Does a stack of four dielectric layers reflect at every angle up to 90°?

An infinite stack of period 1 has thicknesses d = 0.5, 0.1, 0.1 and 0.3 and permittivities ε = 8, 2.5, 12.5 and 20. Let ν be the period over the vacuum wavelength, and λ = (2πν)². Light that has angle θ in vacuum obeys −(p u′)′ = λ w u, with p = 1 and w = ε − sin²θ for TE waves, or p = 1/ε and w = 1 − sin²θ/ε for TM waves. The first gap runs from ν₁ to ν₂. Is any frequency in it for both polarizations and all θ ≤ 90°?

Bounds are rounded outwards (lower ones down, upper ones up). Percentages come from the printed numbers.

As θ grows w falls, so by min–max every edge rises, and only ν₂ at 0° and ν₁ at 90° matter. At 0° the two polarizations have the same bands, so start there with TE. The edges are the two lowest antiperiodic eigenvalues λⱼ = 1/xⱼ, and by Hadamard's theorem the period's transfer matrix has (2 + tr T)/4 = Π(1 − λxⱼ). A layer with r = d/p, m = wd and φ² = λrm multiplies (u, pu′) by [[cos φ, r sin φ/φ], [−λm sin φ/φ, cos φ]]. The running product T is a power series with exact rational coefficients, shown here cut short and rounded:

through layer | r | m | T₁₁ | T₁₂ | T₂₁ | T₂₂
1 | 0.5 | 4 | 1 − λ + 0.16667λ² | 0.5 − 0.16667λ | −4λ + 1.3333λ² | 1 − λ + 0.16667λ²
2 | 0.1 | 0.25 | 1 − 1.4125λ + 0.31419λ² | 0.6 − 0.27333λ | −4.25λ + 1.6344λ² | 1 − 1.1375λ + 0.22138λ²
3 | 0.1 | 1.25 | 1 − 1.9λ + 0.57542λ² | 0.7 − 0.42667λ | −5.5λ + 3.6917λ² | 1 − 1.95λ + 0.65042λ²
4 | 0.3 | 6 | 1 − 4.45λ + 4.0229λ² | 1 − 1.7317λ | −11.5λ + 21.842λ² | 1 − 7.05λ + 6.3604λ²

The full, unrounded product has
(2 + tr T)/4 ≈ 1 − 2.875 λ + 2.59583 λ² − 0.934313 λ³ + 0.179756 λ⁴ − 0.0214856 λ⁵ + …

The xⱼ are the Green's operator's eigenvalues, all positive, and Newton's identities give its traces sₙ = Σ xⱼⁿ:
s₁ = Σr Σm/4 = 1×11.5/4 = 2.875
s₂ ≈ 2.875 s₁ − 2.59583 × 2 ≈ 3.07397
s₃ ≈ 2.875 s₂ − 2.59583 s₁ + 0.934313 × 3 ≈ 4.17759
s₄ ≈ 2.875 s₃ − 2.59583 s₂ + 0.934313 s₁ − 0.179756 × 4 ≈ 5.99819
s₅ ≈ 2.875 s₄ − 2.59583 s₃ + 0.934313 s₂ − 0.179756 s₁ + 0.0214856 × 5 ≈ 8.86316

Since x₁ ≤ s₁, ν₁ ≥ 0.0938 (Lyapunov, Krein). The ratio sₙ/sₙ₋₁ bounds x₁ from below, being a weighted mean of the xⱼ. Likewise the roots of (s₃ − xs₂)(s₅ − xs₄) = (s₄ − xs₃)² are Ritz values, and bound x₁ and x₂ from below. From these s₂ to s₅, x² − 2.2182x + 1.0633 ≈ 0, so x₁ ≥ 1.5175 and x₂ ≥ 0.700. Each leaves less of s₅ for the other: x₁⁵ + x₂⁵ ≤ s₅, with x₂ ≤ x₁, gives x₁ ≤ 1.5412 and x₂ ≤ 0.961. The exact traces confirm all four. Without rounding, in terms of ν = 1/(2π√x), and ending at other traces, against a true gap of about 0.046275 (uncertified, from the roots of 2 + tr T):

last trace | ν₁ | ν₂ | share of the gap proved
1 | ≥ 0.0938 | ≥ 0.132 | none
2 | [0.120, 0.154] | ≥ 0.142 | none
3 | [0.125, 0.137] | ≥ 0.146 | 19.4%
4 | [0.1272, 0.1320] | [0.150, 0.310] | 38.9%
5 | [0.12820, 0.12920] | [0.162, 0.191] | 70.9%
6 | [0.128499, 0.128600] | [0.1717, 0.1770] | 93.1%
7 | [0.1285326, 0.1285410] | [0.17429, 0.17513] | 98.9%
8 | [0.1285354, 0.1285362] | [0.17472, 0.17486] | 99.8%
9 | [0.1285356, 0.1285358] | [0.174797, 0.174818] | 99.97%

For TM at 90°:

through layer | r | m | T₁₁ | T₁₂ | T₂₁ | T₂₂
1 | 4 | 0.4375 | 1 − 0.875λ + 0.12760λ² | 4 − 1.1667λ | −0.4375λ + 0.12760λ² | 1 − 0.875λ + 0.12760λ²
2 | 0.25 | 0.06 | 1 − 0.991875λ + 0.16635λ² | 4.25 − 1.4160λ | −0.4975λ + 0.18354λ² | 1 − 1.1225λ + 0.20478λ²
3 | 1.25 | 0.092 | 1 − 1.6713λ + 0.46527λ² | 5.5 − 3.0875λ | −0.5895λ + 0.30516λ² | 1 − 1.571λ + 0.40764λ²
4 | 6 | 0.285 | 1 − 6.0633λ + 4.8550λ² | 11.5 − 18.926λ | −0.8745λ + 1.3667λ² | 1 − 3.9935λ + 3.1994λ²

The full, unrounded product has
(2 + tr T)/4 ≈ 1 − 2.5141875 λ + 2.01359 λ² − 0.644507 λ³ + 0.110459 λ⁴ − 0.0117748 λ⁵ + …

s₁ = Σr Σm/4 = 11.5×0.8745/4 = 2.5141875
s₂ ≈ 2.5141875 s₁ − 2.01359 × 2 ≈ 2.29396
s₃ ≈ 2.5141875 s₂ − 2.01359 s₁ + 0.644507 × 3 ≈ 2.63842
s₄ ≈ 2.5141875 s₃ − 2.01359 s₂ + 0.644507 s₁ − 0.110459 × 4 ≈ 3.19296
s₅ ≈ 2.5141875 s₄ − 2.01359 s₃ + 0.644507 s₂ − 0.110459 s₁ + 0.0117748 × 5 ≈ 3.97464

From these s₂ to s₅, x² − 1.9085x + 0.80321 ≈ 0, so x₁ ≥ 1.2819 and x₂ ≥ 0.626. Then x₁ ≤ 1.3114 and x₂ ≤ 0.876. The exact traces confirm all four. Without rounding, in terms of ν = 1/(2π√x), and ending at other traces, against a true gap of about 0.0433624:

last trace | ν₁ | ν₂ | share of the gap proved
1 | ≥ 0.100 | ≥ 0.141 | none
2 | [0.129, 0.167] | ≥ 0.153 | none
3 | [0.135, 0.149] | ≥ 0.156 | 16.1%
4 | [0.1376, 0.1439] | [0.160, 0.343] | 37.1%
5 | [0.1389, 0.1406] | [0.170, 0.202] | 67.8%
6 | [0.13947, 0.13965] | [0.1796, 0.1854] | 92.1%
7 | [0.139534, 0.139550] | [0.18237, 0.18325] | 98.7%
8 | [0.1395400, 0.1395414] | [0.18282, 0.18296] | 99.8%
9 | [0.1395404, 0.1395407] | [0.182891, 0.182911] | 99.97%

So ν₁ at 90° lies in [0.1395404, 0.1395407] for TM, and nine traces likewise put it in [0.13293, 0.13294] for TE, against [0.174797, 0.174818] for ν₂ at 0°. Hence 0.1395407 < ν < 0.174797 is in the gap throughout, which is 76% of the gap proved at 0°.